Foreseeing from small pieces where a 2-RDM bound needs help: 8 electrons in 7 orbitals of the cyanate ion

The cyanate ion (CNO⁻, SMILES N#C[O-]). It lies along z. Bond lengths in Å: N–C 1.17; C–O 1.21. We keep 8 electrons in 7 localized RHF/6-31G* orbitals, and freeze the other 14. Filled in the mean field: 1 = σ(C–O), 2 = sp(O), 3 = πx(N–C), 4 = πy(N–C). Empty: 5 = πx*(N–C), 6 = πy*(N–C), 7 = σ*(C–O).

H = Σ h_pq E_pq + ½ Σ (pq|rs)(E_pq E_rs − δ_qr E_ps), where E_pq = a_p†a_q + b_p†b_q, and a and b annihilate up and down electrons. Our bounds are for this finite model, defined by these rounded integrals, with h_pq = h_qp, (pq|rs) = (qp|rs) = (rs|pq) and all others zero. Repulsion integrals under 5 were replaced by their mean field. All energies are in millihartree.
h11 = −4348, h22 = −3486, h33 = −2870, h44 = −2870, h55 = −2753, h66 = −2753, h77 = −2786, h12 = −261, h17 = 168, h27 = 185, h35 = 184, h46 = 184
(11|11) = 896, (11|22) = 556, (11|33) = 349, (11|44) = 349, (11|55) = 482, (11|66) = 482, (11|77) = 781, (22|22) = 861, (22|33) = 232, (22|44) = 232, (22|55) = 347, (22|66) = 347, (22|77) = 559, (33|33) = 543, (33|44) = 497, (33|55) = 495, (33|66) = 462, (33|77) = 361, (44|44) = 543, (44|55) = 462, (44|66) = 495, (44|77) = 361, (55|55) = 529, (55|66) = 490, (55|77) = 486, (66|66) = 529, (66|77) = 486, (77|77) = 738
(12|12) = 15, (13|13) = 8, (14|14) = 8, (15|15) = 23, (16|16) = 23, (17|17) = 177, (25|25) = 22, (26|26) = 22, (27|27) = 39, (34|34) = 23, (35|35) = 129, (36|36) = 13, (37|37) = 11, (45|45) = 13, (46|46) = 129, (47|47) = 11, (56|56) = 20, (57|57) = 39, (67|67) = 39
(11|17) = −88, (11|27) = −67, (11|35) = −111, (11|46) = −111, (22|12) = 21, (22|17) = −146, (22|27) = 59, (22|35) = −60, (22|46) = −60, (33|12) = −14, (33|17) = 57, (33|27) = −36, (33|35) = 54, (33|46) = 46, (44|12) = −14, (44|17) = 57, (44|27) = −36, (44|35) = 46, (44|46) = 54, (55|12) = −13, (55|17) = 46, (55|27) = −44, (55|35) = −15, (55|46) = −11, (66|12) = −13, (66|17) = 46, (66|27) = −44, (66|35) = −11, (66|46) = −15, (77|17) = −68, (77|27) = −51, (77|35) = −108, (77|46) = −108
(12|17) = −33, (12|35) = 6, (12|46) = 6, (13|15) = −12, (13|25) = 5, (13|37) = 9, (13|57) = −16, (14|16) = −12, (14|26) = 5, (14|47) = 9, (14|67) = −16, (15|37) = −13, (15|57) = 20, (16|47) = −13, (16|67) = 20, (17|27) = −19, (17|35) = −22, (17|46) = −22, (23|57) = 5, (24|67) = 5, (25|37) = 6, (25|57) = −15, (26|47) = 6, (26|67) = −15, (27|35) = 14, (27|46) = 14, (34|56) = 17, (35|46) = 103, (36|45) = 13, (37|57) = −19, (47|67) = −19

We want to raise a lower bound on the energy E of the lowest singlet. In a large molecule, trying every condition would be too slow. Can small pieces of it, as in the method of increments, tell us which to add? The variational 2-RDM (two-electron reduced density matrix) lower bound, or bootstrap, is a semidefinite program. Its unknowns are the one- and two-body moments (expectation values), and it minimizes ⟨H⟩ under conditions that the true state meets. The moments that it finds, the minimizer, need not be those of any state. They can be taken real, and averaged over spin rotations and the changes of orbitals' signs that leave H unchanged. We start with the sum rules ⟨N⟩ = 8, ⟨E_pq N⟩ = 8⟨E_pq⟩ and ⟨S²⟩ = 0, and with ⟨O†O⟩ ≥ 0 for every O that removes two electrons (the P condition), adds two (Q) or moves one (G). At each step we try several further conditions, and keep the cheapest that gains at least half as much as the best.

For orbital 1, say, α1 = a1†a1, β1 = b1†b1, α1′ = 1 − α1, n1 = E11, m1 = 2 − n1, and z1 and d1 project on zero and double occupation. A configuration lists the number of electrons in each orbital. The upper bound comes from a truncated configuration-interaction (CI) trial state, here multireference CISD (up to two electrons moved from 2222000 or 2211110), at −15620.118. Its main configurations, with their weights rounded down, are 2222000 95.5%, 2211110 1.6%, 2202200 1.0%, 2220020 1.0%, 0222002 0.35%, 1122002 0.04%. We build several such states with the help of full CI, which is affordable here, and pick one with a small error. Full CI also guides the search, by showing how much is left to gain. Numbers are computed in floating point unless they are called proved. Proved bounds are rounded outwards. Unproved energies and gains can be off by 1 in their last digit, as we round them so that they add up. Working uses the printed numbers, an expectation value given without working uses the unrounded moments, and a 0 may be a small number rounded.

We group each empty orbital with the filled one with which it has the largest exchange integral (pq|pq), which gives {1,7}, {2}, {3,5} and {4,6}. A piece is a few of these groups, with the other orbitals frozen at their mean-field occupations. P, Q and G are exact for two electrons or two holes, so the error starts with pairs of groups. We compare them with the lowest singlet of each such piece that has two to four empty orbitals.
piece | filled orbitals | largest integral that excites both | gap
{1,3,5,7} | σ(C–O) and πx(N–C) | (17|35) = −22 | 1.036
{1,4,6,7} | σ(C–O) and πy(N–C) | (17|46) = −22 | 1.036
{3,4,5,6} | πx(N–C) and πy(N–C) | (35|46) = 103 | 1.224
If these errors simply added, the whole bound's would be 3.296.

Step 1. P, Q and G give −15624.917, which leaves a gap of 4.799. We show a few of the moments, rounded, in units of 10⁻⁵. We mostly pick ones that differ a lot from the trial state's, or that a test below depends on.
moment | meaning | trial state | minimizer
d7 | σ*(C–O) doubly occupied | 430 | 576
m1n5 | holes in σ(C–O) times electrons in πx*(N–C) | 87 | 929
m1n6 | holes in σ(C–O) times electrons in πy*(N–C) | 87 | 929
m3n5 | holes in πx(N–C) times electrons in πx*(N–C) | 6088 | 6963
n5n6 | electrons in πx*(N–C) times electrons in πy*(N–C) | 1891 | 3038
E31E75 | electrons from σ(C–O) to πx(N–C) and from πx*(N–C) to σ*(C–O) | 895 | 1479
E53E64 | electrons from πx(N–C) to πx*(N–C) and from πy(N–C) to πy*(N–C) | −24818 | −26456
Against the trial state, the minimizer changes the terms of H that move no electrons by +6.96. Among the others, it saves most on moving two electrons from πx(N–C) and πy(N–C) to πx*(N–C) and πy*(N–C) (−3.25), then a pair from σ(C–O) to σ*(C–O) (−2.01), then a pair from πx(N–C) to πx*(N–C) (−1.90).
With K = n5 + n6 + n7 electrons excited, ⟨K(K − 1)⟩/⟨K⟩ would be 1 for double excitations alone. It is 1.05 in the trial state and 1.46 in the minimizer, whose excitations come in larger bunches.

To find the numbered tests, we scan thousands of simple inequalities at the minimizer, and pick a few that it breaks, favouring short ones with a large estimated gain.

Erdahl's T2 condition is ⟨O†O + OO†⟩ ≥ 0 for any sum O of products of a creator followed by two annihilators. The three-body terms cancel.
(1) This tests the amplitude for moving two electrons from σ(C–O) and πx*(N–C) to πx(N–C) and σ*(C–O) with the T2 operators u = b7†a1a7 and v = b5†a3a7, writing (u,v) for ⟨u†v + vu†⟩.
(u,u) = ⟨α1α7β7′ + α1′α7′β7⟩ = ⟨α7 − α1′α7 + α1′β7 − α7β7⟩ = 577 − 505 + 504 − 576 = 0
(v,v) = ⟨α3β5′α7 + α3′β5α7′⟩ = ⟨α7 + α3′β5 − α3′α7 − β5α7⟩ = 577 + 1325 − 132 − 144 = 1626
(u,v) = ⟨−a3†b7†b5a1⟩ = −338
For O = 7u + v, (O,O) = 49(0) + 1626 + 14(−338) = −3106, which is impossible. The trial state gives 1971.

(2) X = α3′ + β6 − α5 takes integer values, so X(X − 1) ≥ 0.
⟨½X(X − 1)⟩ = ⟨α5 − α3′α5 + α3′β6 − α5β6⟩ = 2241 − 2156 + 736 − 946 = −125, which is impossible. The trial state gives 60.

T1 is like T2, but for products of three annihilators. Braces limit O to some orbitals. Doublet or quartet limits O to that spin. We can ask that a few orbitals have a positive reduced density matrix, with only the electron numbers and spins that the other orbitals can complete. Its higher moments are new unknowns, shared with any other condition on those orbitals.
A condition's cost is its number of Lagrange multipliers: one for an equation or inequality, and r(r + 1)/2 for each spin block with r rows, which makes 3724 for P, Q and G. Its gain is the rise in the bound when we add it and solve again. Its gain in its piece is defined in the same way, for the piece made of its own orbitals, with the conditions kept so far that lie there.
condition | cost | gain in its piece | gain
T1 on {1,3,5,7} | 220 | 1.025 | 0.291
T1 on {1,4,6,7} | 220 | 1.025 | 0.291
quartet T2 on {1,4,6,7} | 300 | 1.025 | 0.531
quartet T2 on {3,4,5,6} | 300 | 0.241 | 0.425
density matrix of {1,3,5,7} | 902 | 1.036 | 0.929
density matrix of {3,4,5,6} | 902 | 1.224 | 1.271
We keep the density matrix of {3,4,5,6}, and the gap falls to 3.528.

Step 2. The unit is now 10⁻⁴.
moment | meaning | trial state | minimizer
z1 | σ(C–O) empty | 37 | 47
n5n7 | electrons in πx*(N–C) times electrons in σ*(C–O) | 9 | 66
n6n7 | electrons in πy*(N–C) times electrons in σ*(C–O) | 9 | 66
E71² | a pair from σ(C–O) to σ*(C–O) | −1179 | −1290
E31E75 | electrons from σ(C–O) to πx(N–C) and from πx*(N–C) to σ*(C–O) | 89 | 141
⟨K(K − 1)⟩/⟨K⟩ is 1.32, against 1.05 in the trial state.

The negative eigenvalues of the whole T1 matrix, over spin orbitals, add up to −319 in those units, with most weight on products of the orbitals 137 (10%), 147 (10%), 157 (8%) and 167 (8%). Those of T2 add up to −1718, led by 7†17 (4%), 5†17 (3%), 6†17 (3%) and 1†17 (3%).

(3) This tests the amplitude for moving two electrons from σ(C–O) and πx*(N–C) to πx(N–C) and σ*(C–O) with the T2 operators u = b1†a1a7, v = b3†a1a5 and w = b4†a1a6.
(u,u) = ⟨α1β1′α7 + α1′β1α7′⟩ = ⟨α1′ − α1′β1′ − α1′α7 + β1′α7⟩ = 51 − 47 − 51 + 50 = 3
(v,v) = ⟨α1β3′α5 + α1′β3α5′⟩ = ⟨α1′ − α1′β3′ − α1′α5 + β3′α5⟩ = 51 − 14 − 14 + 120 = 143
(w,w) = ⟨α1β4′α6 + α1′β4α6′⟩ = ⟨α1′ − α1′β4′ − α1′α6 + β4′α6⟩ = 51 − 14 − 14 + 120 = 143
(u,v) = ⟨−a7†b3†b1a5⟩ = −32
(u,w) = ⟨−a7†b4†b1a6⟩ = −32
(v,w) = ⟨−a6†b3†b4a5⟩ = 42
For O = 7u + v + w, (O,O) = 49(3) + 143 + 143 + 14(−32) + 14(−32) + 2(42) = −379, which is impossible. The trial state gives 157.

T2′ extends T2 by letting each of its two squares add its own single annihilators, on any of the same orbitals, to O.
condition | cost | gain in its piece | gain
T1 on {1,4,6,7} | 220 | 1.025 | 0.236
quartet T2 on {1,3,5,7} | 300 | 1.025 | 0.343
quartet T2 on {1,4,6,7} | 300 | 1.025 | 0.343
T1 on {1,2,3,5,7} | 875 | 1.122 | 0.586
density matrix of {1,3,5,7} | 902 | 1.036 | 0.748
quartet T2 on {1,2,3,5,7} | 1275 | 1.210 | 0.846
T2′ on {3,4,5,6} | 2928 | 0.000 | 0.000
We keep T1 on {1,2,3,5,7}, and the gap falls to 2.942.

Step 3.
moment | meaning | trial state | minimizer
z1 | σ(C–O) empty | 37 | 44
m4n7 | holes in πy(N–C) times electrons in σ*(C–O) | 9 | 78
n6n7 | electrons in πy*(N–C) times electrons in σ*(C–O) | 9 | 73
E41E76 | electrons from σ(C–O) to πy(N–C) and from πy*(N–C) to σ*(C–O) | 89 | 137
E53E64 | electrons from πx(N–C) to πx*(N–C) and from πy(N–C) to πy*(N–C) | −2482 | −2559
⟨K(K − 1)⟩/⟨K⟩ is 1.29, against 1.05 in the trial state.

(4) This tests the amplitude for moving two electrons from σ(C–O) and πy*(N–C) to πy(N–C) and σ*(C–O) with the T2 operators u = b1†a1a7, v = b1†a4a6 and w = b4†a1a6.
(u,u) = ⟨α1β1′α7 + α1′β1α7′⟩ = ⟨α1′ − α1′β1′ − α1′α7 + β1′α7⟩ = 49 − 44 − 48 + 47 = 4
(v,v) = ⟨β1′α4α6 + β1α4′α6′⟩ = ⟨α4′ − β1′α4′ + β1′α6 − α4′α6⟩ = 209 − 15 + 16 − 203 = 7
(w,w) = ⟨α1β4′α6 + α1′β4α6′⟩ = ⟨α1′ − α1′β4′ − α1′α6 + β4′α6⟩ = 49 − 15 − 16 + 120 = 138
(u,v) = ⟨a1†a7†a6a4⟩ = 1
(u,w) = ⟨−a7†b4†b1a6⟩ = −31
(v,w) = ⟨−a4†b4†b1a1⟩ = −22
For O = 4u + 2v + w, (O,O) = 16(4) + 4(7) + 138 + 16(1) + 8(−31) + 4(−22) = −90, which is impossible. The trial state gives 104.

From here on, if no candidate gains much, we also try T2′ on one or two pieces of three groups, which we pick by an estimate on the whole molecule.
condition | cost | gain in its piece | gain
T1 on {1,3,5,7} | 220 | 1.025 | 0.000
T1 on {3,4,5,6} | 220 | 0.000 | 0.000
quartet T2 on {1,4,6,7} | 300 | 1.025 | 0.420
T1 on {2,3,4,5,6} | 875 | 0.004 | 0.028
quartet T2 on {1,2,3,5,7} | 1275 | 0.089 | 0.361
We keep quartet T2 on {1,4,6,7}, and the gap falls to 2.522.

Step 4. The unit is now 10⁻⁵.
moment | meaning | trial state | minimizer
z1 | σ(C–O) empty | 369 | 419
m4n7 | holes in πy(N–C) times electrons in σ*(C–O) | 91 | 343
n5n7 | electrons in πx*(N–C) times electrons in σ*(C–O) | 88 | 386
E31E75 | electrons from σ(C–O) to πx(N–C) and from πx*(N–C) to σ*(C–O) | 895 | 1310
E63E54 | electrons from πx(N–C) to πy*(N–C) and from πy(N–C) to πx*(N–C) | 6844 | 6118
Against the trial state, the minimizer changes the terms of H that move no electrons by +4.44. Among the others, it saves most on moving two electrons from πx(N–C) and πy(N–C) to πx*(N–C) and πy*(N–C) (−1.14), then a pair from σ(C–O) to σ*(C–O) (−1.13), then two electrons from σ(C–O) and πx(N–C) to πx*(N–C) and σ*(C–O) (−0.67).

The negative eigenvalues of T1 add up to −1115, led by 147 (12%), 167 (10%), 127 (8%) and 456 (6%). Those of T2 add up to −7216, led by 6†17 (4%), 1†17 (3%), 7†17 (3%) and 7†67 (3%).

(5) This tests the amplitude for moving two electrons from σ(C–O) and πx*(N–C) to πx(N–C) and σ*(C–O) with the T2 operators u = b1†a1a7, v = b2†a2a7 and w = b3†a1a5.
(u,u) = ⟨α1β1′α7 + α1′β1α7′⟩ = ⟨α1′ − α1′β1′ − α1′α7 + β1′α7⟩ = 484 − 419 − 459 + 449 = 55
(v,v) = ⟨α2β2′α7 + α2′β2α7′⟩ = ⟨α2′ − α2′β2′ − α2′α7 + β2′α7⟩ = 133 − 76 − 105 + 89 = 41
(w,w) = ⟨α1β3′α5 + α1′β3α5′⟩ = ⟨α1′ − α1′β3′ − α1′α5 + β3′α5⟩ = 484 − 81 − 57 + 1203 = 1549
(u,v) = ⟨−a1†b2†b1a2⟩ = −29
(u,w) = ⟨−a7†b3†b1a5⟩ = −289
(v,w) = 0
For O = 6u + 3v + w, (O,O) = 36(55) + 9(41) + 1549 + 36(−29) + 12(−289) + 6(0) = −614, which is impossible. The trial state gives 1059.

condition | cost | gain in its piece | gain
quartet T2 on {3,4,5,6} | 300 | 0.000 | 0.000
T1 on {2,3,4,5,6} | 875 | 0.004 | 0.027
quartet T2 on {1,2,3,5,7} | 1275 | 0.089 | 0.274
quartet T2 on {1,2,4,6,7} | 1275 | 0.425 | 0.351
T2′ on {1,3,5,7} | 2928 | 1.036 | 0.083
quartet T2 on {1,3,4,5,6,7} | 4095 | 1.175 | 0.543
We keep quartet T2 on {1,2,4,6,7}, and the gap falls to 2.171.

Step 5.
moment | meaning | trial state | minimizer
d7 | σ*(C–O) doubly occupied | 430 | 479
m4n7 | holes in πy(N–C) times electrons in σ*(C–O) | 91 | 333
n5n7 | electrons in πx*(N–C) times electrons in σ*(C–O) | 88 | 432
E71² | a pair from σ(C–O) to σ*(C–O) | −11790 | −12364
E31E75 | electrons from σ(C–O) to πx(N–C) and from πx*(N–C) to σ*(C–O) | 895 | 1378

(6) This tests the amplitude for moving two electrons from σ(C–O) and πx*(N–C) to πx(N–C) and σ*(C–O) with the T2 operators u = b7†a1a7, v = b7†a2a7 and w = b5†a3a7.
(u,u) = ⟨α1α7β7′ + α1′α7′β7⟩ = ⟨α7 − α1′α7 + α1′β7 − α7β7⟩ = 559 − 455 + 447 − 479 = 72
(v,v) = ⟨α2α7β7′ + α2′α7′β7⟩ = ⟨α7 − α2′α7 + α2′β7 − α7β7⟩ = 559 − 91 + 78 − 479 = 67
(w,w) = ⟨α3β5′α7 + α3′β5α7′⟩ = ⟨α7 + α3′β5 − α3′α7 − β5α7⟩ = 559 + 1207 − 68 − 142 = 1556
(u,v) = ⟨a2†a1α7 − a2†a1β7⟩ = 154 − 143 = 11
(u,w) = ⟨−a3†b7†b5a1⟩ = −310
(v,w) = ⟨−a3†b7†b5a2⟩ = 163
For O = 4u − 3v + w, (O,O) = 16(72) + 9(67) + 1556 − 24(11) + 8(−310) − 6(163) = −411, which is impossible. The trial state gives 858.

condition | cost | gain in its piece | gain
quartet T2 on {3,4,5,6} | 300 | 0.000 | 0.000
T1 on {1,2,4,6,7} | 875 | 0.001 | 0.171
T1 on {2,3,4,5,6} | 875 | 0.004 | 0.004
quartet T2 on {1,2,3,5,7} | 1275 | 0.089 | 0.150
T2′ on {1,3,5,7} | 2928 | 1.036 | 0.076
quartet T2 on {1,3,4,5,6,7} | 4095 | 1.175 | 0.329
T2′ on {1,3,4,5,6,7} | 30201 | 1.519 | 0.750
We keep T2′ on {1,3,4,5,6,7}, and the gap falls to 1.421.

Step 6. The unit is now 10⁻⁴.
moment | meaning | trial state | minimizer
m2 | holes in sp(O) | 17 | 24
n6 | electrons in πy*(N–C) | 399 | 414
n5n7 | electrons in πx*(N–C) times electrons in σ*(C–O) | 9 | 23
E64² | a pair from πy(N–C) to πy*(N–C) | −2010 | −2054
E71² | a pair from σ(C–O) to σ*(C–O) | −1179 | −1228

The negative eigenvalues of T1 add up to −20, led by 127 (12%), 167 (11%), 267 (10%) and 355 (9%). Those of T2 add up to −173, led by 1†27 (5%), 7†17 (3%), 2†25 (3%) and 2†17 (3%).

condition | cost | gain in its piece | gain
quartet T2 on {1,3,5,7} | 300 | 1.025 | 0.000
T1 on {1,2,4,6,7} | 875 | 0.001 | 0.019
quartet T2 on {1,2,3,5,7} | 1275 | 0.089 | 0.048
quartet T2 on {1,3,4,5,6,7} | 4095 | 0.000 | 0.000
T2′ on {1,2,3,5,7} | 10455 | 0.116 | 0.147
T2′ on {1,2,4,6,7} | 10455 | 0.028 | 0.135
T2′ on {2,3,4,5,6} | 10455 | 0.006 | 0.000
The last addition has cut the gain of T1 on {1,2,4,6,7} from 0.171 to 0.019. We keep T2′ on {1,2,3,5,7}, and the gap falls to 1.274.

At five of the six steps, a condition with the largest gain in its piece also gained most in the whole. But at one of those steps it shared that largest gain with one that did worse in the whole. These six additions cost 44008. Leaving out each addition in turn would lose 0.135, 0.001, 0.000, 0.036, 0.552 and 0.147. So quartet T2 on {1,4,6,7} could now be dropped. For comparison, P, Q and G would leave 2.277 with all of T1 at a cost of 6958, or 0.826 with all of T2′ at a cost of 74781.

For the conditions that we kept, the Lagrange multipliers write H as a constant plus terms with nonnegative expectation values (a sum-of-squares certificate, too long to print). Rounding them and the trial state, checking in exact arithmetic and rounding the result outwards proves −15621.393 ≤ E ≤ −15620.118.
Evaluating the certificate in the trial state shows where the remaining gap is, rounded so as to add up: 0.062 in P, 0.139 in Q, 0.276 in G, 0.176 in the density matrix of {3,4,5,6}, 0.008 in T1 on {1,2,3,5,7}, 0.069 in quartet T2 on {1,2,4,6,7}, 0.426 in T2′ on {1,3,4,5,6,7} and 0.118 in T2′ on {1,2,3,5,7}. The other condition has under 0.001. Full CI gives −15620.587, so 0.469 of the gap is the trial state's own error.